The mixture A₂₀B₆ in a one-dimensional trap, with contact forces

20 bosons A of mass 6 and six bosons B of mass 1 move in ℝ, each with p²/2m + ½mx² (ħ = ω = 1). A pair at distance r has V = 0.1δ(r) for AA, V = 0.1δ(r) for AB and V = 0.1δ(r) for BB. E is the ground-state energy.

Bounds, including those on the pairs' levels, are rounded outwards (lower ones down, upper ones up). The gap and its percentage come from the printed numbers.

The total mass is 120 + 6 = 126. Post's identity makes H − 1/2 a sum of pair terms ½wp² + ½kr² + V, with k = mm′/126 and w = (m + m′)²/(126mm′). For gδ(r) the lowest level is η√(wk), where 2Γ(¾ − η/2)/Γ(¼ − η/2) = −γ and γ = g/(w³k)^¼.
pair | number | k | w | √(wk) | γ | η | level ≥
AA | 190 | 2/7 | 2/63 | 0.09524 | 1.8187 | 1.0577 | 0.1007
AB | 120 | 1/21 | 7/108 | 0.05556 | 1.6665 | 1.0334 | 0.0574
BB | 15 | 1/126 | 2/63 | 0.01587 | 4.455 | 1.2747 | 0.0202
So E ≥ 0.5 + 190 × 0.1007 + 120 × 0.0574 + 15 × 0.0202 = 26.8240.

The internal kinetic energy of A₂₀ and B₆ can be reshared, since any normalized mix of pᵢ − P/N, pⱼ − P′/N′ and two species' relative momentum is conjugate to r, with P and P′ their total momenta. A share s from N bosons of total mass M gives like pairs w = 4s/M, and n unlike pairs √w = Σ√(s(N − 1)²/Mn) + √((M + M′)²/126MM′n). A gives 0.955 (was 20/21) to AA and 0.045 (was 1/21) to AB; B gives 0.919 (was 20/21) to AB and 0.081 (was 1/21) to BB (20 ms to optimize).
pair | w, rounded down | √(wk) | γ | η | level ≥
AA | 0.955 × 1/30 ≥ 0.031833 | 0.09537 | 1.815 | 1.0571 | 0.1008
AB | [√(0.045 × 361/14400) + √(0.919 × 5/144) + √(7/4800)]² ≥ 0.062704 | 0.05464 | 1.7084 | 1.0403 | 0.0568
BB | 0.081 × 2/3 ≥ 0.054000 | 0.02070 | 2.991 | 1.1881 | 0.0245
Now E ≥ 0.5 + 190 × 0.1008 + 120 × 0.0568 + 15 × 0.0245 = 26.8355.

From above take exp(−½Σar²), with a = 0.145 for AA, 0.0265 for AB and −0.00394 for BB. A pair has ⟨r²⟩ = (1/2)R and ⟨δ⟩ = 1/√(πR), where R is its resistance in a network of conductances a. Modes within A have stiffness 20 × 0.145 + 6 × 0.0265 = 3.059 and within B have stiffness 20 × 0.0265 − 6 × 0.00394 = 0.50636. Energies are rounded up.
pair | R | (1/4)a(1/m + 1/m′) | (1/4)kR | ⟨V⟩ | all such pairs
AA | 2/3.059 ≈ 0.65381 | 0.0121 | 0.0468 | 0.0698 | 24.4530
AB | (19/20)/3.059 + (5/6)/0.50636 + 1/3.180 ≈ 2.271 | 0.0078 | 0.0271 | 0.0375 | 8.6880
BB | 2/0.50636 ≈ 3.950 | −0.0019 | 0.0079 | 0.0284 | 0.5160
With the centre of mass, E ≤ 34.1570.

So 26.8355 ≤ E ≤ 34.1570. The gap 7.3215 is 40% of the trial state's Σ|⟨V⟩| = 18.2, and resharing gained little. Gaussians of the unrounded widths overshoot the reshared levels by totals of 5.3147 for AA, 1.7644 for AB and 0.2283 for BB, leaving 0.0141 for the trial state's extra kinetic energy and rounding.

Changing only AB gives:
V for AB | A's share to AB | Post | reshared | upper
−0.1δ(r) | 0.274 | 11.200 | 12.798 | 22.489
0.05δ(r) | 0.028 | 25.576 | 25.610 | 31.744
0.2δ(r) | 0.079 | 28.024 | 28.059 | 38.238